A parabolic quantum dot with Rashba coupling in a magnetic field

An electron in the continuum plane has H = ½π² + ½r² + 0.25(σ_xπ_y − σ_yπ_x), with π = p + 0.75(−y, x) for a field B = 1.5, Pauli matrices σ and ħ = m = e = 1. Enclose E, the lowest level with J = L_z + σ_z/2 = 3/2.

Bounds, including intermediate ones, are rounded outwards (lower ones down, upper ones up). Relative gaps and percentages come from the printed numbers.

The Fock–Darwin frequencies are Ω = √(1 + 0.5625) = 1.25 and Ω ± B/2 = 2 and 0.5. With n₊ and n₋ circular quanta, L_z = n₊ − n₋ and the energy is 1.25 + 2n₊ + ½n₋. The coupling raises n₊ while turning ↑ to ↓, with the squared element (0.25·2)²(n₊ + 1)/1.25 = 0.2(n₊ + 1), and raises n₋ while turning ↓ to ↑, with 0.0125(n₋ + 1). The sector is a chain with energies aᵢ and bonds bᵢ from i to i + 1:
i | n₊, n₋, spin | aᵢ | bᵢ²
0 | 1, 0, ↑ | 3.25 | 0.4
1 | 2, 0, ↓ | 5.25 | 0.0125
2 | 2, 1, ↑ | 5.75 | 0.6
3 | 3, 1, ↓ | 7.75 | 0.025
4 | 3, 2, ↑ | 8.25 | 0.8
5 | 4, 2, ↓ | 10.25 | 0.0375

Read as a gauge field, the coupling costs 0.0625, and the diamagnetic inequality gives H ≥ 1 − 0.0625 = 0.9375. Completing a square on each mode instead leaves 1.25 − 0.1 for ↑ and 1.25 − 0.025 for ↓, so H ≥ 1.15.

Cutting the chain gives upper bounds. For lower bounds, Cauchy–Schwarz trades each bond b of the tail for shifts −w and −b²/w of its two sites. If the tail then stays above ε, there are at most as many levels below ε as negative pivots dᵢ = aᵢ − ε − bᵢ²/dᵢ₊₁.

Keep 3 sites, with w alternating between 0.13 and 0.005 from b₂ on. Site 3 becomes 7.75 − 0.005 − 0.6/0.13 ≥ 3.129615, and site 4 becomes 8.25 − 0.13 − 0.025/0.005 ≥ 3.120000. Every two sites these rise by 0.96 and 0. At ε = 3.066404:
  d₂ = 2.683596 − 0.13 ≈ 2.553596
  d₁ = 2.183596 − 0.0125/2.553596 ≈ 2.17870094
  d₀ = 0.183596 − 0.4/2.17870094 ≈ 0.00000036
With no negative pivots, E ≥ 3.066404. The plain cut at ε = 3.066423 has
  d₂ = 2.683577
  d₁ = 2.183577 − 0.0125/2.6836 ≈ 2.178919
  d₀ = 0.183577 − 0.4/2.178919 ≈ −0.00000027
With one negative pivot, E ≤ 3.066423.

Keep 4 sites, with w alternating between 0.005 and 0.12 from b₃ on. Site 4 becomes 8.25 − 0.12 − 0.025/0.005 ≥ 3.130000000, and site 5 becomes 10.25 − 0.005 − 0.8/0.12 ≥ 3.578333333. Every two sites these rise by 0 and 0.83. At ε = 3.066404590:
  d₃ = 4.68359541 − 0.005 ≈ 4.678595
  d₂ = 2.68359541 − 0.6/4.678595 ≈ 2.5553518
  d₁ = 2.18359541 − 0.0125/2.5553518 ≈ 2.1787037156
  d₀ = 0.18359541 − 0.4/2.1787037156 ≈ 0.00000000089
With no negative pivots, E ≥ 3.066404590. The plain cut at ε = 3.066404612 has
  d₃ = 4.683595388
  d₂ = 2.683595388 − 0.6/4.68359539 ≈ 2.555488677
  d₁ = 2.183595388 − 0.0125/2.555488677 ≈ 2.17870395564
  d₀ = 0.183595388 − 0.4/2.17870395564 ≈ −0.00000000088
With one negative pivot, E ≤ 3.066404612.

In exact arithmetic, with gaps relative to the oscillator energy 1.25:
sites | first w | lower | upper | relative gap | seconds
1 | 0.19 | 3.05 | 3.26 | 0.17 | 0.04
2 | 0.005 | 3.06639 | 3.06679 | 3.2e-4 | 0.05
3 | 0.13 | 3.066404 | 3.066423 | 1.5e-5 | 0.04
4 | 0.005 | 3.066404590 | 3.066404612 | 1.8e-8 | 0.04

The eigenstate's weights on sites 0 to 3 are about 0.9221, 0.0777, 1.5e-4 and 4.1e-6 (uncertified). They give ⟨σ_z⟩ ≈ 0.845. Second-order perturbation theory from site 0 gives 3.25 − 0.4/2 ≈ 3.0500, which is below the best lower bound by 1.3% of 1.25.

The lowest level at six values of J:
J | without the coupling | lower | upper
3/2 | 3.25 | 3.06640 | 3.06641
1/2 | 1.25 | 1.15433 | 1.15434
−1/2 | 1.25 | 1.22212 | 1.22213
−3/2 | 1.75 | 1.69725 | 1.69726
−5/2 | 2.25 | 2.17458 | 2.17459
−7/2 | 2.75 | 2.65361 | 2.65362
Of these, J = 1/2 is the lowest. Any other J has n₊ ≥ 2 or n₋ ≥ 4, so its quanta carry at least 2. Completing squares with a share 0.2 of that energy absorbs the coupling, and leaves at least 1.25 + 0.8·2 + min(−0.1/0.2, −0.025/0.2) ≥ 2.350, so J = 1/2 is the ground state.